Partition function of an Ising spin glass on a prism over a 7-gon

Spins σ = ±1 on sites a to n have H = −ΣJσσ′ over 21 bonds.
J = 1: ag, ah, bi, cd, cj, dk, ef, el, fm, hi, ij, lm, mn
J = −1: ab, bc, de, fg, gn, hn, jk, kl
Bound ln Z at kT = 1.

Bounds are rounded outwards (lower ones down, upper ones up), and the gaps between them come from the printed numbers.

As a trial state, keep only the tree ag, bc, cd, de, dk, ef, el, fg, fm, gn, hi, hn, ij. Correlations multiply along it, with t = tanh(1) = 0.7616, so the other bonds' J⟨σσ⟩ are: ab via gfedc, t⁶; ah via gn, t³; bi via cdefgnh, −t⁸; cj via defgnhi, t⁸; jk via ihngfed, −t⁸; kl via de, t³; lm via ef, t³; mn via fg, t³. Gibbs–Bogoliubov adds (4t³ + t⁶ − t⁸)/T to 14 ln 2 + 13 ln cosh(1), so ln Z ≥ 17.192. Retuning the tree's correlations gives 18.618, with hi moving most, to 0.17.

If a random tree contains each bond with probability ρ, then H is the mean of tree models with couplings J/ρ, and convexity bounds ln Z from above. With the two trees
ag, ah, bc, bi, de, ef, el, fm, hi, ij, jk, kl, mn
ab, ah, bc, bi, cd, cj, de, dk, el, fg, gn, hn, lm
equally likely, ln Z ≤ 14 ln 2 + 8 ln cosh(2) + 5 ln cosh(1) ≤ 22.473. Over all 35,287 spanning trees, ρ is the effective resistance: 41/71 on ah, bi, cj, dk, el, fm, gn; 318/497 on ab, ag, bc, cd, de, ef, fg, hi, hn, ij, jk, kl, lm, mn. That gives 22.203.

Any n sites can hold Σρ ≤ n − 1, and within that limit the best ρ evens out |J|/ρ. The densest part is the whole graph, with Σ|J| = 21 for 13 tree bonds. So ln Z ≤ 14 ln 2 + 13 ln cosh(21/13) ≤ 22.198, whatever the signs.

Splitting Z by the relative signs of some spins merges them into one, which feels the sum of their fields. Each line bounds one branch's ln Z with its own best ρ, after any constant ΣJσσ′/T among the merged spins.
a = i: field g + 2h + j; 13 ln 2 + ln cosh(2) + 10 ln cosh(8/5) + ln cosh(1) ≤ 20.2378
a = −i: field −2b + g − j; 13 ln 2 + ln cosh(2) + 10 ln cosh(8/5) + ln cosh(1) ≤ 20.2378
a = i = c: field −b + d + g + 2h + 2j; 12 ln 2 + 2 ln cosh(2) + 8 ln cosh(7/4) + ln cosh(1) ≤ 20.0944
a = i = −c: field b − d + g + 2h; 12 ln 2 + ln cosh(2) + 8 ln cosh(13/8) + 2 ln cosh(1) ≤ 18.2695
a = −i = c: field −3b + d + g; 12 ln 2 + ln cosh(3) + 8 ln cosh(3/2) + 2 ln cosh(1) ≤ 18.3382
a = −i = −c: field −b − d + g − 2j; 12 ln 2 + ln cosh(2) + 8 ln cosh(13/8) + 2 ln cosh(1) ≤ 18.2695
a = i = c = k: field −b + 2d + g + 2h + j − l; 11 ln 2 + 2 ln cosh(2) + 6 ln cosh(11/6) + 2 ln cosh(1) ≤ 18.1348
a = i = c = −k: field −b + g + 2h + 3j + l; 11 ln 2 + ln cosh(3) + ln cosh(2) + 6 ln cosh(5/3) + 2 ln cosh(1) ≤ 18.1780
a = i = −c = k: field b + g + 2h − j − l; 11 ln 2 + ln cosh(2) + 6 ln cosh(5/3) + 3 ln cosh(1) ≤ 16.3024
a = i = −c = −k: field b − 2d + g + 2h + j + l; 11 ln 2 + 2 ln cosh(2) + 6 ln cosh(11/6) + 2 ln cosh(1) ≤ 18.1348
a = −i = c = k: field −3b + 2d + g − j − l; 11 ln 2 + ln cosh(3) + ln cosh(2) + 6 ln cosh(5/3) + 2 ln cosh(1) ≤ 18.1780
a = −i = c = −k: field −3b + g + j + l; 11 ln 2 + ln cosh(3) + 6 ln cosh(3/2) + 3 ln cosh(1) ≤ 16.3680
a = −i = −c = k: field −b + g − 3j − l; 11 ln 2 + ln cosh(3) + 6 ln cosh(3/2) + 3 ln cosh(1) ≤ 16.3680
a = −i = −c = −k: field −b − 2d + g − j + l; 11 ln 2 + ln cosh(2) + 6 ln cosh(5/3) + 3 ln cosh(1) ≤ 16.3024
The table sums Z over these branches and those of further splits, giving each its own retuned tree for the lower bound. The spins are picked greedily for the upper bound, in an untimed search. Gaps are relative to ln Z − 14 ln 2, which by enumeration is 9.282.
spins merged | ln Z ≥ | ln Z ≤ | gap | time
ai | 18.769 | 20.931 | 23% | 0.1 s
aic | 18.900 | 20.497 | 17% | 0.2 s
aick | 18.943 | 19.693 | 8.1% | 0.4 s
aicke | 18.957 | 19.662 | 7.6% | 0.6 s
aickeg | 18.976 | 19.202 | 2.4% | 1 s
aickegm | 18.985 | 19.072 | 0.94% | 0.6 s
aickegmh | 18.986 | 18.987 | 0.011% | 0.3 s

Of seven rings of 4 bonds, abih, bcji and cdkj are frustrated. Enumeration gives the levels −17 (×4), −15 (×14), −13 (×44), −11 (×160), … and ln Z = 18.986. Bethe's choice ρ = 1 gives 18.813, which the bounds already show to be too low. At other temperatures, without branching, ln Z is bounded as follows.
T | tree ≥ | exact | reweighted ≤
4 | 10.12 | 10.36 | 10.74
2 | 11.62 | 12.29 | 13.56
1/2 | 35.40 | 35.45 | 42.72
1/4 | 69.38 | 69.39 | 84.70